Energy bounds for the spin-1 XXZ chain with Fibonacci bonds

An infinite chain has spins Sₙ of length 1 (ħ = 1). A bond of type A adds SˣₙSˣₙ₊₁ + SʸₙSʸₙ₊₁ + 2 SᶻₙSᶻₙ₊₁ to H, and one of type B adds 0.5 (SˣₙSˣₙ₊₁ + SʸₙSʸₙ₊₁) + SᶻₙSᶻₙ₊₁. Each site adds (Sᶻₙ)². The letters are those of the infinite word that A → AB, B → A generates. Bound the ground-state energy per site, e.

Bounds are rounded outwards (lower ones down, upper ones up). Gaps come from the printed bounds.

The word begins ABAABABAABAABABAABABAABA. The letter counts transform by [[1, 1], [1, 0]], with leading eigenvalue (1 + √5)/2, so A and B have frequencies (−1 + √5)/2 and (3 − √5)/2. Counting longer words in the substituted ones gives theirs likewise. Share each term equally among the windows of three spins that hold it. H is the sum of the windows' operators, so e is at least the mean of their lowest levels.

bonds | frequency | operator | lowest level
AA | −2 + √5 | 0.5 (Sˣ₁Sˣ₂ + Sʸ₁Sʸ₂) + Sᶻ₁Sᶻ₂ + 0.5 (Sˣ₂Sˣ₃ + Sʸ₂Sʸ₃) + Sᶻ₂Sᶻ₃ + (1/3) (Sᶻ₁)² + (1/3) (Sᶻ₂)² + (1/3) (Sᶻ₃)² | −1.37986
AB | (3 − √5)/2 | 0.5 (Sˣ₁Sˣ₂ + Sʸ₁Sʸ₂) + Sᶻ₁Sᶻ₂ + 0.25 (Sˣ₂Sˣ₃ + Sʸ₂Sʸ₃) + 0.5 Sᶻ₂Sᶻ₃ + (1/3) (Sᶻ₁)² + (1/3) (Sᶻ₂)² + (1/3) (Sᶻ₃)² | −0.99438
BA | (3 − √5)/2 | 0.25 (Sˣ₁Sˣ₂ + Sʸ₁Sʸ₂) + 0.5 Sᶻ₁Sᶻ₂ + 0.5 (Sˣ₂Sˣ₃ + Sʸ₂Sʸ₃) + Sᶻ₂Sᶻ₃ + (1/3) (Sᶻ₁)² + (1/3) (Sᶻ₂)² + (1/3) (Sᶻ₃)² | −0.99438

So e ≥ −1.0854.

On four spins equal shares give −1.0613. Shares may depend on the word, if they still add up along the chain. These optimized and rounded ones do better:

bonds | frequency | operator | lowest level
AAB | −2 + √5 | 0.4 (Sˣ₁Sˣ₂ + Sʸ₁Sʸ₂) + 0.75 Sᶻ₁Sᶻ₂ + 0.6 (Sˣ₂Sˣ₃ + Sʸ₂Sʸ₃) + 1.25 Sᶻ₂Sᶻ₃ + 0.25 (Sˣ₃Sˣ₄ + Sʸ₃Sʸ₄) + 0.5 Sᶻ₃Sᶻ₄ + 0.3 (Sᶻ₁)² + 0.5 (Sᶻ₂)² + 0.55 (Sᶻ₃)² + 0.15 (Sᶻ₄)² | −1.5308
ABA | (3 − √5)/2 | 0 | 0
BAA | −2 + √5 | 0.25 (Sˣ₁Sˣ₂ + Sʸ₁Sʸ₂) + 0.5 Sᶻ₁Sᶻ₂ + 0.6 (Sˣ₂Sˣ₃ + Sʸ₂Sʸ₃) + 1.25 Sᶻ₂Sᶻ₃ + 0.4 (Sˣ₃Sˣ₄ + Sʸ₃Sʸ₄) + 0.75 Sᶻ₃Sᶻ₄ + 0.15 (Sᶻ₁)² + 0.55 (Sᶻ₂)² + 0.5 (Sᶻ₃)² + 0.3 (Sᶻ₄)² | −1.5308
BAB | (7 − 3√5)/2 | 0.25 (Sˣ₁Sˣ₂ + Sʸ₁Sʸ₂) + 0.5 Sᶻ₁Sᶻ₂ + Sˣ₂Sˣ₃ + Sʸ₂Sʸ₃ + 2 Sᶻ₂Sᶻ₃ + 0.25 (Sˣ₃Sˣ₄ + Sʸ₃Sʸ₄) + 0.5 Sᶻ₃Sᶻ₄ + 0.15 (Sᶻ₁)² + 0.85 (Sᶻ₂)² + 0.85 (Sᶻ₃)² + 0.15 (Sᶻ₄)² | −1.8053

So e ≥ −0.9862.

From above, cut the chain into blocks in symmetrized ground states, so that cut bonds average to zero. For example, open blocks have ground energies −1.414 for A, −0.366 for B, −2.616 for AAB, −3.029 for ABA and −1.837 for BAB. Optimized cuts give e ≤ −0.573 for blocks of up to 2 spins, −0.737 for 4, −0.793 for 6, −0.821 for 8 and −0.825 for 10. With up to six, the main blocks are AABAA (54% of the spins), ABAA (28%) and A (18%). After 15 substitutions A and B become blocks of 1597 and 987 spins that tile the chain with the frequencies of A and B. On them, matrix-product states of bond dimension 16 have energies of at most −1426.48 and −880.50, so the mean energy over the mean length gives e ≤ −0.892.

In the optimized lower bounds below, each window may pass to the next any operator on their common spins, which can beat the shares printed above. A gap is the distance to −0.892, as a fraction of that bound's depth below the infinite-temperature energy of 2/3.

spins | words | equal shares | gap | optimized | gap | time
3 | 3 | −1.0854 | 12% | −1.014 | 7.8% | 0.3 s
4 | 4 | −1.0613 | 11% | −0.986 | 6.0% | 0.5 s
5 | 5 | −0.995 | 6.6% | −0.931 | 2.5% | 6 s

Hence −0.931 ≤ e ≤ −0.892. The lower bound comes from the optimized windows of five spins in this table, by a separate certificate that is not printed.